Zero-point isotope shift between ²⁰⁹Bi¹H⁻ and ²⁰⁹Bi²H⁻

The ²Π state of ²⁰⁹Bi¹H⁻, not rotating and with electron spin ignored, is modelled in cm⁻¹ on the whole line by

H = −32.942 d²/dx² + V, V = 20480y² − 100y³ + 1200y⁴ − 400y⁵, y = 1 − e⁻ˣ < 1.

Here x = 1.4(r − 1.834) for a bond length r in Å, and the reduced mass 1.003 u gives the kinetic coefficient K = 32.942. V was fitted to CCSD(T)/def2-TZVPPD energies from 1.49 to 2.53 Å (rms error 10 cm⁻¹ about its unrounded minimum) and made to keep a single well outside that range; the rounded numbers define H.

For ²⁰⁹Bi²H⁻ (reduced mass 1.9949 u) V is the same and K = 16.563. With E(K) the lowest eigenvalue, bound Δ = E(32.942) − E(16.563), and the rms spread of r in ²⁰⁹Bi¹H⁻. All claims are about this model, not about experiment.

Bounds, including derived ones and any figure marked "at least", are rounded outwards (lower ones down, upper ones up). Percentages of Δ come from the printed bounds, and ⟨V⟩ is the printed upper bound less the kinetic energy.

Sturm's theorem gives V ≥ 20520(y − 5×10⁻⁵)² − 0.4, a Morse curve, so at each K used below

E(K) ≥ 0.99995√(20520K) − K/4 − 0.4.

This is 813.49 for ²⁰⁹Bi¹H⁻ and 578.41 for ²⁰⁹Bi²H⁻. The state exp(−px − be⁻ˣ) has kinetic energy Kp/2. For ²⁰⁹Bi¹H⁻, p = 24.5 and b = 25 give 403.5395 and ⟨V⟩ ≈ 410.9965, so E ≤ 814.5360, with energy variance 19.38. For ²⁰⁹Bi²H⁻, p = 34.8 and b = 35.3 give 288.1962 and ⟨V⟩ ≈ 290.7860, so E ≤ 578.9822, with energy variance 4.757. From V ≥ 20600y² − 5, the next levels are at least 2392 and 1710. Temple's inequality subtracts 19.38/1577.5 and 4.757/1131.0, leaving the lower bounds 814.5236 and 578.9779.

Subtracting gives 234.5 ≤ Δ ≤ 236.2 with the Morse bound. But H is linear in K, so E(K) is concave, and the slope Δ/16.379 lies between those of chords reaching a distance h further out on either side, to fictitious masses. Errors in E are then multiplied by 16.379/h, while curvature costs more as h grows. With h = 2, the Morse formula gives E(34.942) ≥ 837.58 and E(14.563) ≥ 542.58, so

(837.58 − 814.536)/2 ≤ Δ/16.379 ≤ (578.9822 − 542.58)/2, or 188 ≤ Δ ≤ 299.

The table repeats this with three grades of bound on E, each also calculated at the fictitious masses. The last multiplies the trial state by a sextic in y (5 ms per mass), which gives [814.532072, 814.532074] and [578.980256, 578.980257] for the two real ones.

Δ from | Morse | Temple | Temple, 7 functions
subtraction | [234.5, 236.2] | [235.541, 235.559] | [235.551815, 235.551818]
h = 8 | [187, 333] | [189, 332] | [189, 332]
h = 2 | [188, 299] | [197, 294] | [197, 294]
h = 0.7 | [174, 301] | [199, 288] | [199, 288]
h = 0.2 | [114, 332] | [199, 286] | [200, 286]
h = 0.03 | [−370, 597] | [194, 287] | [200, 285]

With the Morse bound, subtraction (0.72% of Δ) beats the best chords (47%, at h = 2). With Temple's, subtraction (0.0076% of Δ) beats the best chords (37%, at h = 0.2). With 7 functions, subtraction (1.3×10⁻⁶% of Δ) beats the best chords (36%, at h = 0.03). The table's best ends give 235.551815 ≤ Δ ≤ 235.551818 cm⁻¹. The harmonic rule √20480·(√32.942 − √16.563) = 238.955 is too high by at least 3.4; less the Morse term 16.379/4 it is 234.860, too low by at least 0.69.

The slope dE/dK is ⟨−d²/dx²⟩. Chords to K = 32.942 ± 0.03, with 11 functions, put it between 12.2562 and 12.262, so Heisenberg's inequality gives Var x ≥ 1/(4·12.262). In the other direction, the sum rule Σₙ(Eₙ − E₀)|x₀ₙ|² = 32.942 gives Var x ≤ 32.942/(E₁ − E₀). From V ≥ 20700y² − 16, E₂ ≥ 3906, and Lehmann's method with 10 functions proves E₁ − E₀ ≥ 1581.82. Dividing by the scale 1.4 Å⁻¹, the rms spread of r in ²⁰⁹Bi¹H⁻ lies in [10.19, 10.31] pm. A grid solution has 10.25 pm, with 2.1% of the sum rule beyond n = 1 (both uncertified). The harmonic value 10.1149 pm is too low by at least 0.075 pm.

Gaps and ratios use the printed bounds unless stated. Intermediate decimals and uncertified values are each rounded from full precision.